Lowest level of a quantum-well structure with 450 meV barriers

In this cross-section the outer rectangles reach to infinity. The inner columns are 4, 6 and 3 nm wide, and the inner rows, from the top, 3, 6 and 4 nm high.

  1   [2]   3    4    5
  6   [7]   8   [9]  10
 11  [12] [13] [14] [15]
 16  [17] [18] [19]  20
 21   22   23  [24]  25

Brackets mark the well material, with V = 0 and effective mass m = 0.025. Elsewhere V = 450 meV and m = 0.067. Bound the lowest level E of −∇·c∇ + V in the plane, where c = (38.1/m) meV·nm², and its binding energy below the continuum of the quantum wells. Then bound the probabilities of some well-occupied rectangles.

Bounds, including those on the binding energy and probabilities, are rounded outwards (lower ones down, upper ones up). Gaps, binding energies and the probabilities' ranges come from the printed bounds.

In meV and nm, c = 1524 in the well and 568.7 outside. Motion along any one column or row costs at least that line's one-dimensional lowest level ε.

line | well widths | ε ≥
column 1, 6, 11, 16, 21 | no well | 450
column 2, 7, 12, 17, 22 | unbounded | 0
column 3, 8, 13, 18, 23 | 10 nm | 60.6
column 4, 9, 14, 19, 24 | unbounded | 0
column 5, 10, 15, 20, 25 | 6 nm | 112.2
row 1, 2, 3, 4, 5 | 4 nm | 169.2
row 6, 7, 8, 9, 10 | 4 nm and 3 nm | 169.2
row 11, 12, 13, 14, 15 | unbounded | 0
row 16, 17, 18, 19, 20 | 13 nm | 42.4
row 21, 22, 23, 24, 25 | 3 nm | 216.4

The outermost lines put the continuum's edge between 112.271 and 112.272. With ε as the potential along the other axis, and the smaller c throughout, the adiabatic bound is E ≥ 55.1 by columns and 41.6 by rows. Hard walls around a 13×10 nm rectangle give E ≤ 1524×269π²/16900 ≤ 239.5, too high to show binding.

Hersch's method gives each shared border its own number p, and adds p∫ψ² over that border to the energy on one side and −p∫ψ² on the other, which changes nothing in total. Each rectangle then separates into intervals with these Robin coefficients at their ends (c∂ψ/∂n + pψ = 0), and E is at least the lowest rectangle's level. The table gives each interval's two coefficients and its ground state, with rounded constants and coordinates measured within the rectangle, and adds up the exact levels, each rounded down.

rectangle | x ends: ground state | y ends: ground state | level ≥
1 | (open, −435): exp(0.765x) | (−125, open): exp(−0.220y) | 450 − 332.8 − 27.5 = 89.7
2 | (435, 410): cos(0.341x − 0.70) | (−375, open): exp(−0.246y) | 177.3 − 92.3 = 85.0
3 | (−410, −390): cosh(0.729(6−x) − 1.7) | (−190, open): exp(−0.334y) | 450 − 302.0 − 63.5 = 84.5
4 | (390, 335): cos(0.564x − 0.88) | (−555, open): exp(−0.976y) | 450 + 180.5 − 541.7 = 88.8
5 | (−335, open): exp(−0.589x) | (−305, open): exp(−0.536y) | 450 − 197.4 − 163.6 = 89.0
6 | (open, −455): exp(0.800x) | (−70, 125): sin(0.0687(3−y) + 0.30) | 450 − 364.1 + 2.6 = 88.5
7 | (455, 160): cos(0.288x − 0.80) | (−290, 375): sinh(0.164(3−y) + 0.80) | 126.5 − 40.8 = 85.7
8 | (−160, −175): cosh(0.368x − 1.0) | (−400, 190): cosh(0.711(3−y) + 0.51) | 450 − 77.2 − 287.2 = 85.6
9 | (175, 170): cos(0.267x − 0.41) | (−305, 555): sinh(0.125(3−y) + 0.36) | 108.7 − 23.9 = 84.8
10 | (−170, open): exp(−0.299x) | (−420, 305): cosh(0.741(3−y) + 0.91) | 450 − 50.9 − 312.6 = 86.5
11 | (open, −460): exp(0.809x) | (20, 70): cos(0.152y − 0.23) | 450 − 372.2 + 13.0 = 90.8
12 | (460, −120): sin(0.157x + 0.48) | (70, 290): cos(0.178y − 0.25) | 37.3 + 48.4 = 85.7
13 | (120, 50): cos(0.131x − 0.54) | (75, 400): cos(0.196y − 0.25) | 26.1 + 58.5 = 84.6
14 | (−50, 165): cos(0.142x + 0.23) | (90, 305): cos(0.187y − 0.31) | 30.5 + 53.4 = 83.9
15 | (−165, open): exp(−0.108x) | (360, 420): cos(0.259y − 0.74) | −17.9 + 102.3 = 84.4
16 | (open, −475): exp(0.835x) | (305, −20): sin(0.249y + 0.43) | 450 − 396.8 + 35.2 = 88.4
17 | (475, −150): sin(0.132x + 0.40) | (485, −70): sin(0.197y + 0.55) | 26.7 + 59.0 = 85.7
18 | (150, 75): cos(0.150x − 0.58) | (425, −75): sin(0.182y + 0.58) | 34.1 + 50.5 = 84.6
19 | (−75, 275): cos(0.175x + 0.27) | (360, −90): sin(0.156y + 0.58) | 46.8 + 37.2 = 84.0
20 | (−275, open): exp(−0.484x) | (45, −360): cosh(0.639y + 0.12) | 450 − 133.0 − 232.3 = 84.7
21 | (open, −335): exp(0.589x) | (open, −305): exp(0.536y) | 450 − 197.4 − 163.6 = 89.0
22 | (335, 25): sin(0.308x + 0.48) | (open, −485): exp(0.853y) | 450 + 53.8 − 413.7 = 90.1
23 | (−25, −145): cosh(0.280x − 0.16) | (open, −425): exp(0.747y) | 450 − 44.8 − 317.7 = 87.5
24 | (145, 450): cos(0.334x − 0.28) | (open, −360): exp(0.236y) | 169.9 − 85.1 = 84.8
25 | (−450, open): exp(−0.791x) | (open, −45): exp(0.0791y) | 450 − 356.2 − 3.6 = 90.2

Hence E ≥ 83.9, set by rectangle 14. Subdividing tightens this. Each row below uses the optimal p on its grid for the lower bound, and Rayleigh–Ritz with piecewise biquadratic functions for the upper one. Those end in exponential tails.

parts per inner side | per open side | numbers p | lower | upper | gap/binding | time
1 | 1 | 40 | 84.89 | 96.89 | 49% | 10 ms
2 | 2 | 180 | 86.97 | 88.29 | 5.4% | 30 ms
4 | 4 | 760 | 87.51 | 87.82 | 1.3% | 0.1 s
8 | 8 | 3120 | 87.695 | 87.775 | 0.33% | 0.6 s
16 | 17 | 13284 | 87.748 | 87.770 | 0.090% | 5.2 s

It binds by 24.501 to 24.524 meV (the table divides by the first), where the adiabatic bound allows 57.2 and the certificate 28.4.

Add a potential ±v where the ground state has probability P. As a trial state it gives E(±v) ≤ E ± vP, so with E ≤ 87.770, Hersch's lower bounds on E(+v) and E(−v) confine P.

place | v | E(+v) ≥ | E(−v) ≥ | proved range of P | best trial state
13 | 5 | 89.121 | 86.236 | 27.0% to 30.7% | 28.9%
18 | 5 | 88.441 | 86.929 | 13.4% to 16.9% | 15.1%
15 | 5 | 88.287 | 87.033 | 10.3% to 14.8% | 12.5%
14 | 5 | 88.293 | 87.084 | 10.4% to 13.8% | 12.1%
the barrier | 5 | 88.041 | 87.345 | 5.4% to 8.5% | 7.0%